A pentagon in the magnetic field B = 1.2

The vertices are (0, 0), (1, 0), (6, 2), (7, 3) and (0, 4). Bound the lowest eigenvalue λ₁ of the continuum (−i∇ − A)², with curl A = B and hard walls.

Bounds, including that on |A|, are rounded outwards (lower ones down, upper ones up). Percentages come from the printed bounds.

The flux is 1.2×17/2π = 3.25 quanta. Take A = B(−0.7y + 1.4, 0.3x − 0.7).

corner | A/B | squared
(0, 0) | (1.4, −0.7) | 2.45
(1, 0) | (1.4, −0.4) | 2.12
(6, 2) | (0, 1.1) | 1.21
(7, 3) | (−0.7, 1.4) | 2.45
(0, 4) | (−1.4, −0.7) | 2.45

So |A| ≤ 1.57B, and by the triangle inequality no √λₙ moves faster than 1.57 per unit of B. If the bound so carried for level n exceeds Ritz value n − 1, Lehmann–Goerisch restores tight lower bounds below n. Each step thus spends at least one level. At B = 0, where Lehmann–Goerisch starts the chain from Liu's bound on a higher level, 1.4781 ≤ λ₁ ≤ 1.4782. Each row carries one bound to the next field, checks it against the Ritz value below it, and encloses λ₁ there.

at the old B | new B | carried bound | Ritz | λ₁
λ₂₂ ≥ 20.85 | 0.08 | (√20.85 − 0.1256)² ≥ 19.71 | λ₂₁ ≤ 19.60 | 1.479 to 1.480
λ₂₁ ≥ 19.40 | 0.09 | (√19.40 − 0.0157)² ≥ 19.26 | λ₂₀ ≤ 18.79 | 1.479 to 1.480
λ₂₀ ≥ 18.64 | 0.11 | (√18.64 − 0.0314)² ≥ 18.36 | λ₁₉ ≤ 18.11 | 1.480 to 1.481
λ₁₈ ≥ 17.56 | 0.12 | (√17.56 − 0.0157)² ≥ 17.42 | λ₁₇ ≤ 17.24 | 1.481 to 1.482
λ₁₇ ≥ 16.97 | 0.24 | (√16.97 − 0.1884)² ≥ 15.45 | λ₁₆ ≤ 15.25 | 1.490 to 1.491
λ₁₆ ≥ 15.17 | 0.28 | (√15.17 − 0.0628)² ≥ 14.68 | λ₁₅ ≤ 14.51 | 1.494 to 1.495
λ₁₅ ≥ 14.42 | 0.31 | (√14.42 − 0.0471)² ≥ 14.06 | λ₁₄ ≤ 13.84 | 1.498 to 1.499
λ₁₄ ≥ 13.74 | 0.34 | (√13.74 − 0.0471)² ≥ 13.39 | λ₁₃ ≤ 13.33 | 1.502 to 1.503
λ₁₃ ≥ 13.26 | 0.44 | (√13.26 − 0.157)² ≥ 12.14 | λ₁₂ ≤ 12.09 | 1.519 to 1.520
λ₁₂ ≥ 11.99 | 0.51 | (√11.99 − 0.1099)² ≥ 11.24 | λ₁₁ ≤ 11.13 | 1.533 to 1.534
λ₁₁ ≥ 11.08 | 0.53 | (√11.08 − 0.0314)² ≥ 10.87 | λ₁₀ ≤ 10.73 | 1.537 to 1.538
λ₁₀ ≥ 10.69 | 0.66 | (√10.69 − 0.2041)² ≥ 9.397 | λ₉ ≤ 9.332 | 1.570 to 1.571
λ₉ ≥ 9.296 | 0.76 | (√9.296 − 0.157)² ≥ 8.363 | λ₈ ≤ 8.285 | 1.599 to 1.600
λ₈ ≥ 8.270 | 0.78 | (√8.270 − 0.0314)² ≥ 8.090 | λ₇ ≤ 8.012 | 1.606 to 1.607
λ₇ ≥ 7.987 | 0.93 | (√7.987 − 0.2355)² ≥ 6.711 | λ₆ ≤ 6.632 | 1.659 to 1.660
λ₆ ≥ 6.620 | 1.03 | (√6.620 − 0.157)² ≥ 5.836 | λ₅ ≤ 5.759 | 1.699 to 1.700
λ₅ ≥ 5.754 | 1.14 | (√5.754 − 0.1727)² ≥ 4.955 | λ₄ ≤ 4.919 | 1.747 to 1.748
λ₄ ≥ 4.908 | 1.2 | (√4.908 − 0.0942)² ≥ 4.499 | λ₃ ≤ 3.779 | 1.77573 to 1.77575

After 18 steps with 656 quintic functions (4.6 s), 1.77573 ≤ λ₁ ≤ 1.77575, a width of 0.0067% of the magnetic shift, which is about 1.77575 − 1.4781 = 0.29765. Also 2.696 ≤ λ₂ ≤ 2.697 and 3.778 ≤ λ₃ ≤ 3.779. The Landau bound λ₁ ≥ B reaches 68% of λ₁, and the diamagnetic bound, which is the field-free 1.4781, reaches 83%. Uncertified, the field-free state has the position covariance C ≈ [0.714, 0.062; 0.062, 0.350], so its shift B² det C/tr C ≈ 0.333 in the best linear gauge is 1.12 times the true one.